Order of two Bloch levels at k = (0, 0, 1/2) in a monoclinic lattice with space group P2₁/m

A particle in the infinite continuum has H = −∇² + V, with

V = 0.2 C₁ − 0.1 C₂ + 0.2 C₃
C₁ = cos x
C₂ = cos z
C₃ = sin(x − z) sin y

The coordinates are the phases bᵢ·r of the cell's reciprocal basis, so ∇² = ∂x² + 0.5∂x∂z + 0.75∂y² + 2∂z², with energies in units of ħ²b₁²/2m. Reciprocal vectors G = (h, j, l) have integer entries, and |G|² = h² + 0.5hl + 0.75j² + 2l².

At Bloch vector k = (0, 0, 1/2), sector A is even under (x, y, z) → (x, −y + π, z), and odd under (−x, −y, −z). Sector B is even under (x, −y + π, z) and (−x, −y, −z). Bound their lowest levels, E_A and E_B, and Δ = E_B − E_A.

Bounds are rounded outwards (lower ones down, upper ones up). Percentages, and bounds on Δ for this V, come from the printed numbers.

Term by term V ≥ −(0.2×1 + 0.1×1 + 0.2×1) = −0.5, and subdividing the cell proves V ≥ v = −0.441.

Sector A has symmetrized waves of kinetic energy 0.5, 1.25, 1.25, …, of which ten are needed.

function | kinetic energy t | mean square
f₁ = sin(z/2) | 0.5 | 1/2
f₂ = sin(x − z/2) | 1.25 | 1/2
f₃ = sin y cos(z/2) | 1.25 | 1/4
f₄ = sin(x + z/2) | 1.75 | 1/2
f₅ = cos(x − z/2) sin y | 2 | 1/4
f₆ = sin(2x − z/2) | 4 | 1/2
f₇ = sin(3z/2) | 4.5 | 1/2
f₈ = sin(x − 3z/2) | 4.75 | 1/2
f₉ = cos(x − 3z/2) sin y | 5.5 | 1/4
f₁₀ = cos(2x − 3z/2) sin y | 7.75 | 1/4

C₁f₁ = −(1/2) f₂ + (1/2) f₄
C₂f₁ = −(1/2) f₁ + (1/2) f₇
C₃f₁ = −(1/2) f₅ + (1/2) f₉
Vf₁ = 0.05 f₁ − 0.1 f₂ + 0.1 f₄ − 0.1 f₅ − 0.05 f₇ + 0.1 f₉
C₁f₂ = −(1/2) f₁ + (1/2) f₆
C₂f₂ = (1/2) f₄ + (1/2) f₈
C₃f₂ = (1/2) f₃ − (1/2) f₁₀
Vf₂ = −0.1 f₁ + 0.1 f₃ − 0.05 f₄ + 0.1 f₆ − 0.05 f₈ − 0.1 f₁₀

So f₁ has energy θ = 0.5 + 0.05 = 0.55, and squared couplings (after normalization) w₂ = 0.1² = 0.01, w₄ = 0.1² = 0.01, w₅ = 0.1²/2 = 0.005, w₇ = 0.05² = 0.0025 and w₉ = 0.1²/2 = 0.005. Orthogonal to f₁ and f₂, H ≥ t + v ≥ 1.25 − 0.441 = 0.809. So E = 0.5183 is a lower bound if the Schur complement of H − E on f₁ and f₂ is nonnegative. Each other function lowers that by at most the product of its couplings over t + v − E, which leaves 1/2 × [[a, b], [b, c]], with
a = 0.0317 − 0.01/0.7907 − 0.005/1.0407 − 0.0025/3.5407 − 0.005/4.5407 ≥ 0.01244
c = 0.7317 − 0.005/0.2907 − 0.0025/0.7907 − 0.01/3.0407 − 0.0025/3.7907 − 0.005/6.7907 ≥ 0.70665
|b| = |−0.1 + 0.005/0.7907| ≤ 0.09368
As a > 0 and ac ≥ b², E_A ≥ 0.5183. From above, f₁ + u f₂ has energy (0.55 − 0.2 u + 1.25 u²)/(1 + u²), and u = 0.14 gives E_A ≤ 0.5360.

Sector B starts at t = 0.5, 1.25, 1.25, …, of which ten are needed.

function | t | mean square
g₁ = cos(z/2) | 0.5 | 1/2
g₂ = cos(x − z/2) | 1.25 | 1/2
g₃ = sin y sin(z/2) | 1.25 | 1/4
g₄ = cos(x + z/2) | 1.75 | 1/2
g₅ = sin(x − z/2) sin y | 2 | 1/4
g₆ = cos(2x − z/2) | 4 | 1/2
g₇ = cos(3z/2) | 4.5 | 1/2
g₈ = cos(x − 3z/2) | 4.75 | 1/2
g₉ = sin(x − 3z/2) sin y | 5.5 | 1/4
g₁₀ = sin(2x − 3z/2) sin y | 7.75 | 1/4

C₁g₁ = (1/2) g₂ + (1/2) g₄
C₂g₁ = (1/2) g₁ + (1/2) g₇
C₃g₁ = (1/2) g₅ + (1/2) g₉
Vg₁ = −0.05 g₁ + 0.1 g₂ + 0.1 g₄ + 0.1 g₅ − 0.05 g₇ + 0.1 g₉
C₁g₂ = (1/2) g₁ + (1/2) g₆
C₂g₂ = (1/2) g₄ + (1/2) g₈
C₃g₂ = −(1/2) g₃ + (1/2) g₁₀
Vg₂ = 0.1 g₁ − 0.1 g₃ − 0.05 g₄ + 0.1 g₆ − 0.05 g₈ + 0.1 g₁₀

Here θ = 0.5 − 0.05 = 0.45, and w₂ = 0.1² = 0.01, w₄ = 0.1² = 0.01, w₅ = 0.1²/2 = 0.005, w₇ = 0.05² = 0.0025 and w₉ = 0.1²/2 = 0.005. Keeping g₁ and g₂, with E = 0.4188 below 1.25 − 0.441:
a = 0.0312 − 0.01/0.8902 − 0.005/1.1402 − 0.0025/3.6402 − 0.005/4.6402 ≥ 0.01381
c = 0.8312 − 0.005/0.3902 − 0.0025/0.8902 − 0.01/3.1402 − 0.0025/3.8902 − 0.005/6.8902 ≥ 0.81102
|b| = |0.1 + 0.005/0.8902| ≤ 0.10562
As a > 0 and ac ≥ b², E_B ≥ 0.4188. From above, g₁ + u g₂ has energy (0.45 + 0.2 u + 1.25 u²)/(1 + u²), and u = −0.12 gives E_B ≤ 0.4377.

So far −0.1172 ≤ Δ ≤ −0.0806, which already puts B lower. Now let P project on a sector's n functions of least kinetic energy, listed above or not. Ritz's upper bound ignores the rest. Schur's lower bound keeps the couplings to them, but lowers V to −0.441 among them. Aronszajn's lowers W = V + 0.441 ≥ 0 to WP(PWP)⁻¹PW, and also bounds the second level, which Temple's inequality needs.

sector | n | Ritz (upper) | Schur | Aronszajn | Temple | (upper − best lower)/splitting | time
A | 1 | 0.550 | 0.498 | 0.503 | 0.424 | 47% | 4 ms
A | 3 | 0.536 | 0.518 | 0.519 | 0.499 | 17% | 4 ms
A | 7 | 0.5254 | 0.5235 | 0.5235 | 0.5130 | 1.9% | 5 ms
A | 16 | 0.523748 | 0.523721 | 0.523721 | 0.523475 | 0.027% | 6 ms
A | 36 | 0.52372365 | 0.52372327 | 0.52372327 | 0.52371625 | 0.00038% | 8 ms
B | 1 | 0.450 | 0.407 | 0.411 | 0.359 | 39% | 4 ms
B | 3 | 0.438 | 0.418 | 0.419 | 0.405 | 19% | 4 ms
B | 7 | 0.4260 | 0.4240 | 0.4240 | 0.4153 | 2.0% | 4 ms
B | 16 | 0.424231 | 0.424206 | 0.424207 | 0.424028 | 0.024% | 5 ms
B | 36 | 0.42420875 | 0.42420836 | 0.42420836 | 0.42420260 | 0.00039% | 7 ms

Hence −0.09951529 ≤ Δ ≤ −0.09951452, and B is lower. Among all the levels at this k (uncertified), E_A is band 2 and E_B is band 1.

First-order perturbation theory gives Δ = −0.1. Second order gives 0.55 − 0.01/0.75 − 0.01/1.25 − 0.005/1.5 − 0.0025/4 − 0.005/5 ≈ 0.5237083 for A, which is provably too low, by about 0.015% of |Δ|. For B it gives 0.45 − 0.01/0.75 − 0.01/1.25 − 0.005/1.5 − 0.0025/4 − 0.005/5 ≈ 0.4237083, which is provably too low, by about 0.50% of |Δ|.

With λV in place of V, second order predicts Δ ≈ −0.1 λ.

λ | predicted | certified Δ
−1 | 0.100 | [0.0995, 0.0996]
0.25 | −0.0250 | [−0.0250, −0.0249]
0.5 | −0.0500 | [−0.0500, −0.0499]
1 | −0.100 | [−0.0996, −0.0995]
2 | −0.200 | [−0.195, −0.194]
4 | −0.400 | [−0.333, −0.332]